Quantum energy of a crystal with the corner-linked octahedra structure at T = 1/2

An infinite crystal has lattice vectors (2, 0, 0), (0, 2, 0) and (0, 0, 2), with A of mass 4 at (0, 0, 0) and B of mass 1 at (1, 0, 0), (0, 1, 0), (0, 0, 1). Each pair along a unit vector n has energy ½κ(n·(u − u′))² in its displacements, with κ = 1 at distance 1 and κ = 1 at distance √2. With ħ and Boltzmann's constant 1, bound W, the excess of the quantum over the classical mean energy per mode.

Bounds are rounded outwards (lower ones down, upper ones up), and the gaps between them come from the printed numbers.

W is the mean of g = T(y coth y − 1), y = √x, over the eigenvalues x = ω² of D, the matrix of force constants with each row divided by the mass of its site. As a sum of 2Tx/(x + ν²) over Matsubara frequencies ν, g(x) has derivatives of alternating sign. Since (a − b)² ≤ 2a² + 2b² for each spring, x is at most twice the highest ω² of one atom with the rest clamped, so x ≤ 12.

Site A has six springs of 1 to mass 1, so its own block of D has eigenvalues 1/2, 1/2, 1/2 and it adds to tr D² 3×(1/2)² + 6×1/4 = 9/4.
Each of the three sites B has two springs of 1 to mass 4 and eight springs of 1 to mass 1, so its own block of D has eigenvalues 2, 2, 6 and it adds to tr D² 2×2² + 6² + 2×1/4 + 8×1 = 105/2.

For k = 0, 1, …, the moments mₖ = ⟨xᵏ⟩ begin 1, 21/8, 213/16, 2719/32, 38389/64, 573081/128, 8871267/256, 141012263/512. The means of (12 − x)xᵏ begin 75/8, 291/16, 2393/32, 26867/64, 348255/128, 4882677/256.

A Gauss, Radau or Lobatto rule replaces the spectrum by a few weighted nodes with the same moments up to order K, fixing none, one or both ends of x's range as nodes. The others are the roots of a polynomial that is orthogonal under the weight which vanishes at those ends. The rule integrates a Hermite interpolant of g, whose remainder has one sign, so rules with a node at 0 give lower bounds and the others upper bounds.
K = 1: Lobatto gives (25/32) g(0) + (7/32) g(12), so W ≥ 0.270.
   Gauss gives g(21/8), so W ≤ 0.377.
K = 2: Radau gives (137/284) g(0) + (147/284) g(71/14), so W ≥ 0.337.
   Radau gives 0.9319 g(97/50) + (137/2012) g(12) ≈ 0.2684 + 0.0841, so W ≤ 0.353.
K = 3: Lobatto gives 0.4126 g(0) + 0.56075 g(2393/582) + 0.02661 g(12) ≈ 0 + 0.30820 + 0.03288, so W ≥ 0.3410.
   Gauss, from the roots of 822x² − 6403x + 5865, gives 0.72399 g(1.0603) + 0.27601 g(6.7292) ≈ 0.11972 + 0.22401, so W ≤ 0.3438.
K = 4: Radau, from the roots of 11730x² − 113511x + 195974, gives 0.2764 g(0) + 0.531019 g(2.24930) + 0.192601 g(7.42768) ≈ 0 + 0.174441 + 0.168418, so W ≥ 0.34285.
   Radau, from the roots of 94794x² − 659331x + 522962, gives 0.6763 g(0.9130) + 0.315063 g(6.04239) + 0.008650 g(12) ≈ 0.097146 + 0.235417 + 0.010687, so W ≤ 0.34325.
K = 5: Lobatto, from the roots of 34576x² − 306194x + 460903, gives 0.241862 g(0) + 0.528568 g(1.92272) + 0.226193 g(6.93296) + 0.00337683 g(12) ≈ 0 + 0.151005 + 0.187784 + 0.004172, so W ≥ 0.342961.
   Gauss, from the roots of 1733224x³ − 21625394x² + 66759859x − 34626449, gives 0.555425 g(0.64739) + 0.311930 g(3.88368) + 0.132645 g(7.9459) ≈ 0.057493 + 0.163571 + 0.121967, so W ≤ 0.343031.

Gaps are relative to the last row's midpoint, W ≈ 0.343.
K | W ≥ | W ≤ | gap/W
6 | 0.343005 | 0.343017 | 0.0035%
7 | 0.3430086 | 0.3430107 | 0.00061%
8 | 0.34300995 | 0.34301028 | 9.6×10⁻⁵%
These rules and 12 exact moments took 1 s. The Wigner–Kirkwood series begins 7/16 − 71/480 + 2719/30240 − 38389/604800 ≈ 0.3160. At K = 8, knowing only x ≤ 24 gives W ≤ 0.34301043, and having no ceiling W ≤ 0.34301068, which multiply the gap by 1.5 and 2.2.

The derivatives of √x alternate too, so the K = 8 rules put the zero-point energy per mode at 0.697 ≤ ⟨ω⟩/2 ≤ 0.714.